Forces and potentials from energy bounds for ¹A₁ and ³B₂ in CH₂⁶⁺ (isosceles triangle with apex angle 90°, R = 1 bohr)

Two electrons move in the continuum around fixed nuclei: H(1) and H(2) are each a distance R from C, at an angle of 90°, where R = 1. In atomic units Ĥ = h₁ + h₂ + 1/r₁₂, with h = −∇²/2 − 1/r_H(1) − 6/r_C − 1/r_H(2). Energies omit the nuclear repulsion, 2·6/1 + 1/1.414 ≈ 12.707. The point group is C2v, with H(1) at (0, 0.71, −0.53), C at (0, 0, 0.18) and H(2) at (0, −0.71, −0.53). In each of the sectors ¹A₁ (totally symmetric) and ³B₂ (transforming like y), the levels are E₀ ≤ E₁ ≤ …, with each multiplet counted once. What does an enclosure of E₀ prove about the exact state?

Bounds are rounded outwards (lower ones and ρ down, upper ones up), and the factor 2λ + 2c − s is rounded up. Relative widths come from the printed numbers.

Certified lower bounds on the levels of h include −20.007 (1a₁), −7.048 (2a₁), −6.643 (1b₂), −5.909 (3a₁), −3.825 (2b₂) and −3.138 (3b₂). Their sums bound the levels of Ĥ, as the repulsion is positive. Bazley's projection, 1/r₁₂ ≥ (Q r₁₂ Q)⁻¹ with Q spanned by the pairs of 29 orbitals, restores part of it:

sector | some low configurations without repulsion | Bazley's E₀ ≥ | Bazley's E₁ ≥
¹A₁ | (1a₁)² −40.014, 1a₁ 2a₁ −27.055, 1a₁ 3a₁ −25.916 | −36.666 | −25.668
³B₂ | 1a₁ 1b₂ −26.650, 1a₁ 2b₂ −23.832, 1a₁ 3b₂ −23.145 | −25.354 | −22.971

A normalized ψ of K correlated Gaussians has λ = ⟨Ĥ⟩ and r = (Ĥ − λ)ψ. Even with half its kinetic energy, h is certified to stay above −40. So with T the electrons' kinetic energy and any s > 0, Ĥ + c ≥ (T + s)/2 for c = 80 + s/2. Given ρ ≤ E₁ and μ ≥ ⟨r|(Ĥ + c)⁻¹|r⟩, the weighted Temple inequality bounds λ − E₀ by ε = μ(ρ + c)/(ρ − λ). Where Bazley's bound on E₀ is closer, ε is the distance to that. The part χ of ψ orthogonal to the exact state lies above ρ and has ⟨χ|Ĥ − E₀|χ⟩ ≤ ε, so ‖χ‖² ≤ b = ε/(ρ − λ) and ⟨χ|T|χ⟩ ≤ τ = 2ε + (2λ + 2c − s)b. By hydrogen's inequality ⟨χ|1/r|χ⟩ ≤ ‖χ‖‖∇χ‖, its 1/r₁₂ is at most √(bτ), and its Σ1/r over both electrons twice that. For an operator A ≥ 0, √⟨A⟩ obeys the triangle inequality, so the exact mean lies between the two values (√⟨ψ|A|ψ⟩ ± √⟨χ|A|χ⟩)², once the larger is divided by 1 − b. Each step is rounded outwards, with μ covering the rounding of λ, and each ± has one more unit in its last digit for the rounding of the root before it.

¹A₁ has ρ = −25.668, s = 20 and c = 90. Some smaller bases give:

K | λ | μ | ε | b | τ | √(T in ψ) ± √τ | exact T
16 | −36.4137 | 0.00420 | 0.0252 | 0.00235 | 0.256 | 5.691 ± 0.507 | [26, 39]
32 | −36.41564 | 0.000331 | 0.00199 | 0.000186 | 0.0202 | 5.690 ± 0.144 | [30.7, 34.1]
64 | −36.415770 | 1.99×10⁻⁵ | 0.000120 | 1.12×10⁻⁵ | 0.00122 | 5.6903 ± 0.0351 | [31.98, 32.79]

At K = 128 (22 s), λ = −36.4157765 and μ = 2.23×10⁻⁶. Rounding up, ε = 0.0000134, b = 0.0000134/10.7477765 = 1.25×10⁻⁶, τ = 2·0.0000134 + 87.17·1.25×10⁻⁶ = 0.000136 and √(bτ) = 1.31×10⁻⁵.

A | mean in ψ | its root ± √(bound in χ) | exact mean | relative width
T | 32.37916 | 5.6903 ± 0.0118 | [32.24, 32.52] | 0.86%
1/r₁₂ | 3.436369 | 1.85374 ± 0.00363 | [3.422, 3.450] | 0.81%
Σ1/r_H(1) | 2.009904 | 1.41771 ± 0.00513 | [1.995, 2.025] | 1.5%
Σ1/r_C | 11.368583 | 3.37173 ± 0.00513 | [11.333, 11.404] | 0.62%

³B₂ has ρ = −22.971, s = 20 and c = 90. Some smaller bases give:

K | λ | μ | ε | b | τ | √(T in ψ) ± √τ | exact T
16 | −25.332 | 0.0138 | 0.022 | 0.00932 | 1.07 | 4.66 ± 1.05 | [13, 33]
32 | −25.3382 | 0.00166 | 0.0158 | 0.00668 | 0.762 | 4.659 ± 0.874 | [14, 31]
64 | −25.33899 | 0.000152 | 0.00431 | 0.00183 | 0.209 | 4.659 ± 0.459 | [17.6, 26.3]

At K = 128 (23 s), λ = −25.339055 and μ = 2.44×10⁻⁵. Rounding up, ε = 0.000691, b = 0.000691/2.368055 = 0.000292, τ = 2·0.000691 + 109.33·0.000292 = 0.0334 and √(bτ) = 0.00313.

A | mean in ψ | its root ± √(bound in χ) | exact mean | relative width
T | 21.7032 | 4.659 ± 0.184 | [20.0, 23.5] | 16%
1/r₁₂ | 1.24588 | 1.1162 ± 0.0561 | [1.12, 1.38] | 21%
Σ1/r_H(1) | 2.17966 | 1.4764 ± 0.0793 | [1.95, 2.43] | 22%
Σ1/r_C | 7.32147 | 2.7058 ± 0.0793 | [6.89, 7.76] | 12%

The total energy E is E₀ ∈ [λ − ε, λ] plus the centres' own [12.7071, 12.7072]. The virial theorem gives the force on a uniform stretch, −R dE/dR = E + ⟨T⟩:

state | E | E + ⟨T⟩ | dE/dR | the frame tends to
¹A₁ | [−23.7087, −23.7085] | [8.5313, 8.8115] | [−8.82, −8.53] | expand
³B₂ | [−12.6327, −12.6318] | [7.3673, 10.8682] | [−10.9, −7.3] | expand

The exact means are ordered (with overlapping ones in braces) as follows.
T: ³B₂ < ¹A₁
1/r₁₂: ³B₂ < ¹A₁
Σ1/r_H(1): {³B₂, ¹A₁}
Σ1/r_C: ³B₂ < ¹A₁